Lattice gas on the Cairo pentagonal lattice, with V₁, V₂, V₃, W, ε_A and ε_B

The infinite Cairo pentagonal lattice has sites (0,0), (4,4) of type A and (1,−3), (−3,−1), (3,1), (−1,3) of type B, repeated with periods (8,0) and (0,8), with metric R² = x² + y². Each site has an occupation n = 0 or 1, and H = Σ V nᵢnⱼ + Σ W nᵢnⱼnₖ, counting each pair once, with couplings labelled by symmetry class. A particle also costs ε_A on type A and ε_B on type B. W acts on every image of the right triangle (0,0), (3,1), (−1,3) (4/3 per site).

class | R² | example | pairs per site
1 | 8 | (5,−1) to (3,1), B–B | 1/3
2 | 10 | (0,0) to (3,1), A–B | 4/3
3 | 20 | (3,1) to (−1,3), B–B | 4/3

Bound the least energy per site E₀ at each density θ from 0 to 1, for (V₁, V₂, V₃, W, ε_A, ε_B) = (10, 4, 1, 4, 10, 0), (6, 1, 1, 1, 0, 3), (8, 6, 1, 1, 0, 3), (6, 3, 3, −1, 1, 0) and (4, 2, 1, 1, 2, 0).

With spatial averages θ = ⟨n⟩, P = ⟨nᵢnⱼ⟩ and T = ⟨nᵢnⱼnₖ⟩, the energy per site is E = (1/3)V₁P₁ + (4/3)V₂P₂ + (4/3)V₃P₃ + (4/3)WT + (1/3)ε_A θ_A + (2/3)ε_B θ_B. An inequality that holds in every state of a small cluster can be averaged over all the cluster's symmetry images. That makes it a linear constraint on these moments in any configuration, periodic or not. Below, a, b, c, … are the values on a cluster's sites, in order, and brackets give the classes of their pairs. Coexisting domains of two structures attain the chord between their points (θ, E). Kanamori's method proves a chord to be E₀ by writing E minus the chord as a sum of nonnegative terms. Overall θ = (θ_A + 2θ_B)/3.

For (10, 4, 1, 4, 10, 0), E = (10/3)θ_A + (10/3)P₁ + (16/3)P₂ + (4/3)P₃ + (16/3)T. A search of periodic cells suggests these structures, with moments (θ_A, θ_B, P₁, P₂, P₃, T):
I: the empty lattice; (0, 0, 0, 0, 0, 0); θ = 0, E = 0
II: particles only where y ≡ 1 mod 6 (18-site cell); (0, 1/3, 0, 0, 0, 0); θ = 2/9, E = 0
III: particles only where y ≡ 1 mod 4 (6-site cell); (0, 1/2, 0, 0, 1/4, 0); θ = 1/3, E = 1/3
IV: particles only at (5,−1), (0,0), (−5,1), (7,3), (1,5), with periods (8,8), (8,−8) (12-site cell); (1/4, 1/2, 0, 0, 1/4, 0); θ = 5/12, E = 7/6
V: vacancies on type A and particles on type B; (0, 1, 1, 0, 1, 0); θ = 2/3, E = 14/3
VI: the full lattice; (1, 1, 1, 1, 1, 1); θ = 1, E = 56/3

Chord I–II is exact, as E = (10/3)θ_A + (10/3)P₁ + (16/3)P₂ + (4/3)P₃ + (16/3)T ≥ 0.
On the triangle a (3,1), b (−1,3), c (1,5) [types BBB; bc in class 1; ab, ac in 3], the integer N = a+b+c has ⟨N⟩ = 3θ_B and ⟨N²⟩ = 3θ_B + 2P₁ + 4P₃, so (N−1)(N−2) ≥ 0 gives L₁ = 1 − 3θ_B + P₁ + 2P₃ ≥ 0.
Chord II–III is exact, as E − (3θ − 2/3) = (2/3)L₁ + (7/3)θ_A + (8/3)P₁ + (16/3)P₂ + (16/3)T ≥ 0.
On (5,−1), (3,1) [types BB; in class 1], L₂ = ⟨(1−a)(1−b)⟩ = 1 − 2θ_B + P₁ ≥ 0.
Chord III–IV is exact, as E − (10θ − 3) = (2/3)L₁ + (7/3)L₂ + (1/3)P₁ + (16/3)P₂ + (16/3)T ≥ 0.
On the right triangle a (0,0), b (3,1), c (−1,3) [types ABB; ab, ac in 2; bc in 3], (a+b+c−1)(a+b+c−2) ≥ 0 gives L₃ = 1 − θ_A − 2θ_B + 2P₂ + P₃ ≥ 0.
Chord IV–V is exact, as E − (14θ − 14/3) = (10/3)L₂ + (4/3)L₃ + (8/3)P₂ + (16/3)T ≥ 0.
On (0,0), (3,1) [types AB; in class 2], L₄ = ⟨(1−a)(1−b)⟩ = 1 − θ_A − θ_B + P₂ ≥ 0.
On (3,1), (−1,3) [types BB; in class 3], L₅ = ⟨(1−a)(1−b)⟩ = 1 − 2θ_B + P₃ ≥ 0.
On (0,0), (3,1), (−1,3) [types ABB; ab, ac in class 2; abc in T], L₆ = ⟨a(1−b)(1−c)⟩ = θ_A − 2P₂ + T ≥ 0.
Chord V–VI is exact, as E − (42θ − 70/3) = (10/3)L₂ + 16L₄ + (4/3)L₅ + (16/3)L₆ + (8/3)(1 − θ_B) ≥ 0.

So at chemical potential μ the ground state has θ = 2/9 for 0 < μ < 3, θ = 1/3 for 3 < μ < 10, θ = 5/12 for 10 < μ < 14 and θ = 2/3 for 14 < μ < 42. A linear program at fixed θ also bounds E₀, starting from the range that the one-site moments leave each term alone (Fréchet's inequalities). The table gives its bound at the θ of II, III, IV and V as larger clusters are admitted, and the worst gap there, relative to the 290/81 by which V beats a random arrangement with the same θ, which has E = 668/81.

θ | 2/9 | 1/3 | 5/12 | 2/3 | gap
each term alone (Fréchet) | 0 | 0 | 5/6 | 14/3 | 9.3%
plus L on ≤ 3 sites | 0 | 1/3 | 7/6 | 14/3 | 0

For (6, 1, 1, 1, 0, 3), E = 2θ_B + 2P₁ + (4/3)P₂ + (4/3)P₃ + (4/3)T. The candidates are:
I: θ = 0, E = 0
VII: particles on type A and vacancies on type B; (1, 0, 0, 0, 0, 0); θ = 1/3, E = 0
VIII: vacancies only where y ≡ 1, 3 mod 6 (18-site cell); (1, 1/3, 0, 1/3, 0, 0); θ = 5/9, E = 10/9
IX: vacancies only where y ≡ 3 mod 4 (6-site cell); (1, 1/2, 0, 1/2, 1/4, 1/4); θ = 2/3, E = 7/3
X: vacancies only where y ≡ 1 mod 6 (18-site cell); (1, 2/3, 1/3, 2/3, 1/3, 1/3); θ = 7/9, E = 34/9
VI: θ = 1, E = 8

Chord I–VII is exact, as E = 2θ_B + 2P₁ + (4/3)P₂ + (4/3)P₃ + (4/3)T ≥ 0.
Chord VII–VIII is exact, as E − (5θ − 5/3) = (2/3)L₃ + (1 − θ_A) + 2P₁ + (2/3)P₃ + (4/3)T ≥ 0.
On (0,0), (3,1), (−1,3) [types ABB; ab in 2; bc in 3; abc in T], L₇ = ⟨b(1−a)(1−c)⟩ = θ_B − P₂ − P₃ + T ≥ 0.
Chord VIII–IX is exact, as E − (11θ − 5) = (4/3)L₁ + (8/3)L₄ + (4/3)L₇ + (1 − θ_A) + (2/3)P₁ ≥ 0.
Chord IX–X is exact, as E − (13θ − 19/3) = (4/3)L₁ + (2/3)L₂ + (8/3)L₄ + (4/3)L₇ + (5/3)(1 − θ_A) ≥ 0.
Chord X–VI is exact, as E − (19θ − 11) = 2L₂ + 4L₄ + (4/3)L₅ + (4/3)L₆ + (11/3)(1 − θ_A) ≥ 0.
So θ = 1/3 for 0 < μ < 5, θ = 5/9 for 5 < μ < 11, θ = 2/3 for 11 < μ < 13 and θ = 7/9 for 13 < μ < 19.

For (8, 6, 1, 1, 0, 3), E = 2θ_B + (8/3)P₁ + 8P₂ + (4/3)P₃ + (4/3)T. The candidates are:
I: θ = 0, E = 0
VII: θ = 1/3, E = 0
XI: vacancies only at (1,−3), (5,−1), (−5,1), (−1,3), (4,4), with periods (8,8), (8,−8) (12-site cell); (3/4, 1/2, 0, 1/4, 1/4, 0); θ = 7/12, E = 10/3
XII: vacancies only where 4x + 3y ≡ 0, 3, 9, 17, 19, 20, 21, 23, 31, 37 mod 40 (30-site cell); (4/5, 3/5, 1/5, 2/5, 3/10, 1/10); θ = 2/3, E = 82/15
X: θ = 7/9, E = 76/9
VI: θ = 1, E = 46/3

Chord I–VII is exact, as E = 2θ_B + (8/3)P₁ + 8P₂ + (4/3)P₃ + (4/3)T ≥ 0.
On the sites of L₁, (b+c−a)(b+c−a−1) ≥ 0 gives L₈ = θ_B + P₁ − 2P₃ ≥ 0.
Chord VII–XI is exact, as E − ((40/3)θ − 40/9) = (32/9)L₃ + (8/9)L₄ + (10/9)L₈ + (14/9)P₁ + (4/3)T ≥ 0.
On a (5,−1), b (0,0), c (3,1), d (−1,3), e (1,5) [types BABBB], add these lines, whose means follow the arrows:
  −2b → −2θ_A
  a − 3(c + d) − 6e → −11θ_B
  3de → 3P₁
  bd → P₂
  3ce → 3P₃
  2be − 2ab → 0, in a further class 4, with R² = 26
  ae − ad → 0, in a further class 7, with R² = 52
  3bcd → 3T
Over 2⁵ states the least sum is −6, so L₉ = 6 − 2θ_A − 11θ_B + 3P₁ + P₂ + 3P₃ + 3T ≥ 0.
Chord XI–XII is exact, as E − ((128/5)θ − 58/5) = (2/15)L₁ + (4/3)L₂ + (116/15)L₄ + (2/15)L₇ + (2/5)L₉ ≥ 0.
On (0,0), (3,1), (−1,3) [types ABB; ab, ac in 2; bc in 3; abc in T], L₁₀ = ⟨(1−a)(1−b)(1−c)⟩ = 1 − θ_A − 2θ_B + 2P₂ + P₃ − T ≥ 0.
On a (1,−3), b (−3,−1), c (0,0), d (−5,1), e (3,1), f (−1,3), g (1,5) [types BBABBBB], add:
  c → θ_A
  a − e − 2(d + f + g) → −6θ_B
  bd + fg → 2P₁
  −(ac + bc + ce + cf) → −4P₂
  2df + eg − ab → 2P₃
  dg − ad → 0, in class 7
  abc + ace + bcf + cef → 4T
Over 2⁷ states the least sum is −3, so L₁₁ = 3 + θ_A − 6θ_B + 2P₁ − 4P₂ + 2P₃ + 4T ≥ 0.
Chord XII–X is exact, as E − ((134/5)θ − 62/5) = (2/15)L₁ + (26/15)L₂ + (136/15)L₄ + (4/15)L₁₀ + (2/5)L₁₁ ≥ 0.
Chord X–VI is exact, as E − (31θ − 47/3) = (8/3)L₂ + (32/3)L₄ + (4/3)L₅ + (4/3)L₆ + (1 − θ_A) ≥ 0.
So θ = 1/3 for 0 < μ < 40/3, θ = 7/12 for 40/3 < μ < 128/5, θ = 2/3 for 128/5 < μ < 134/5 and θ = 7/9 for 134/5 < μ < 31.

For (6, 3, 3, −1, 1, 0), E = (1/3)θ_A + 2P₁ + 4P₂ + 4P₃ − (4/3)T. The candidates are:
I: θ = 0, E = 0
II: θ = 2/9, E = 0
XIII: particles only where x + y ≡ 0, 6, 10 mod 16 (12-site cell); (1/2, 1/4, 0, 0, 0, 0); θ = 1/3, E = 1/6
XIV: particles only where y ≡ 0, 1, 2 mod 6 (18-site cell); (2/3, 1/3, 0, 1/6, 0, 0); θ = 4/9, E = 8/9
VIII: θ = 5/9, E = 5/3
IX: θ = 2/3, E = 3
X: θ = 7/9, E = 41/9
VI: θ = 1, E = 9

On (0,0), (3,1), (−1,3) [types ABB; ab in class 2; abc in T], L₁₂ = ⟨ab(1−c)⟩ = P₂ − T ≥ 0.
Chord I–II is exact, as E = (4/3)L₁₂ + (1/3)θ_A + 2P₁ + (8/3)P₂ + 4P₃ ≥ 0.
On the sites of L₁₁, add:
  −c → −θ_A
  −(b + d + e + g) − 2f → −6θ_B
  bd + fg → 2P₁
  ac + bc + ce + cf → 4P₂
  2df + ae + bf + ef + eg → 6P₃
  dg − ad → 0, in class 7
  −(abc + ace + bcf + cef) → −4T
Over 2⁷ states the least sum is −2, so L₁₃ = 2 − θ_A − 6θ_B + 2P₁ + 4P₂ + 6P₃ − 4T ≥ 0.
Chord II–XIII is exact, as E − ((3/2)θ − 1/3) = (2/3)L₁₂ + (1/6)L₁₃ + (5/3)P₁ + (8/3)P₂ + 3P₃ ≥ 0.
Chord XIII–XIV is exact, as E − ((13/2)θ − 2) = L₃ + (2/3)L₁₀ + (1/6)L₁₃ + (5/3)P₁ + (4/3)P₃ ≥ 0.
Chord XIV–VIII is exact, as E − (7θ − 20/9) = (2/9)L₁ + (2/3)L₃ + (4/3)L₁₀ + (16/9)P₁ + (14/9)P₃ ≥ 0.
Chord VIII–IX is exact, as E − (12θ − 5) = (4/3)L₁ + (4/3)L₄ + (4/3)L₁₀ + (1 − θ_A) + (2/3)P₁ ≥ 0.
Chord IX–X is exact, as E − (14θ − 19/3) = (4/3)L₁ + (2/3)L₂ + (4/3)L₄ + (4/3)L₁₀ + (5/3)(1 − θ_A) ≥ 0.
Chord X–VI is exact, as E − (20θ − 11) = 2L₂ + (4/3)L₄ + (8/3)L₅ + (4/3)L₁₀ + (11/3)(1 − θ_A) ≥ 0.
So θ = 2/9 for 0 < μ < 3/2, θ = 1/3 for 3/2 < μ < 13/2, θ = 4/9 for 13/2 < μ < 7, θ = 5/9 for 7 < μ < 12, θ = 2/3 for 12 < μ < 14 and θ = 7/9 for 14 < μ < 20. At θ = 5/9 the linear program's bound, with Fréchet's inequalities always kept, drops from 5/3 to 29/18 without L₁ and 14/9 without L₁₀. No other single L matters there.

For (4, 2, 1, 1, 2, 0), E = (2/3)θ_A + (4/3)P₁ + (8/3)P₂ + (4/3)P₃ + (4/3)T. The candidates are:
I: θ = 0, E = 0
II: θ = 2/9, E = 0
XV: particles only where 4x + 3y ≡ 0, 3, 9, 17, 19, 20, 21, 23, 31, 37 mod 40 (30-site cell); (1/5, 2/5, 0, 0, 1/10, 0); θ = 1/3, E = 4/15
IV: θ = 5/12, E = 1/2
XI: θ = 7/12, E = 3/2
XVI: vacancies only where x + y ≡ 0, 6, 10 mod 16 (12-site cell); (1/2, 3/4, 1/2, 1/4, 1/2, 0); θ = 2/3, E = 7/3
X: θ = 7/9, E = 34/9
VI: θ = 1, E = 22/3

Chord I–II is exact, as E = (2/3)θ_A + (4/3)P₁ + (8/3)P₂ + (4/3)P₃ + (4/3)T ≥ 0.
Chord II–XV is exact, as E − ((12/5)θ − 8/15) = (4/15)L₁ + (2/15)L₁₃ + (4/5)P₁ + (32/15)P₂ + (28/15)T ≥ 0.
On the sites of L₉, add:
  −2b → −2θ_A
  a − 3(c + d + e) → −8θ_B
  3de → 3P₁
  4bd + 3bc → 7P₂
  3(cd + ce) → 6P₃
  2be − 2ab → 0, in class 4
  ae − ad → 0, in class 7
  −3bcd → −3T
Over 2⁵ states the least sum is −3, so L₁₄ = 3 − 2θ_A − 8θ_B + 3P₁ + 7P₂ + 6P₃ − 3T ≥ 0.
Chord XV–IV is exact, as E − ((14/5)θ − 2/3) = (4/15)L₁ + (2/15)L₁₄ + (2/3)P₁ + (26/15)P₂ + (26/15)T ≥ 0.
Chord IV–XI is exact, as E − (6θ − 2) = (2/3)L₂ + (4/3)L₃ + (2/3)P₁ + (4/3)T ≥ 0.
Chord XI–XVI is exact, as E − (10θ − 13/3) = (1/3)L₂ + (1/3)L₃ + (5/3)L₄ + (1/3)L₉ + (1/3)T ≥ 0.
Chord XVI–X is exact, as E − (13θ − 19/3) = (2/3)L₂ + 4L₄ + (2/3)L₅ + (1/3)L₁₁ ≥ 0.
Chord X–VI is exact, as E − (16θ − 26/3) = (4/3)L₂ + (16/3)L₄ + (4/3)L₅ + (4/3)L₆ + (2/3)(1 − θ_A) ≥ 0.
So θ = 2/9 for 0 < μ < 12/5, θ = 1/3 for 12/5 < μ < 14/5, θ = 5/12 for 14/5 < μ < 6, θ = 7/12 for 6 < μ < 10, θ = 2/3 for 10 < μ < 13 and θ = 7/9 for 13 < μ < 16.

The searches whose results were kept took 0.7 s.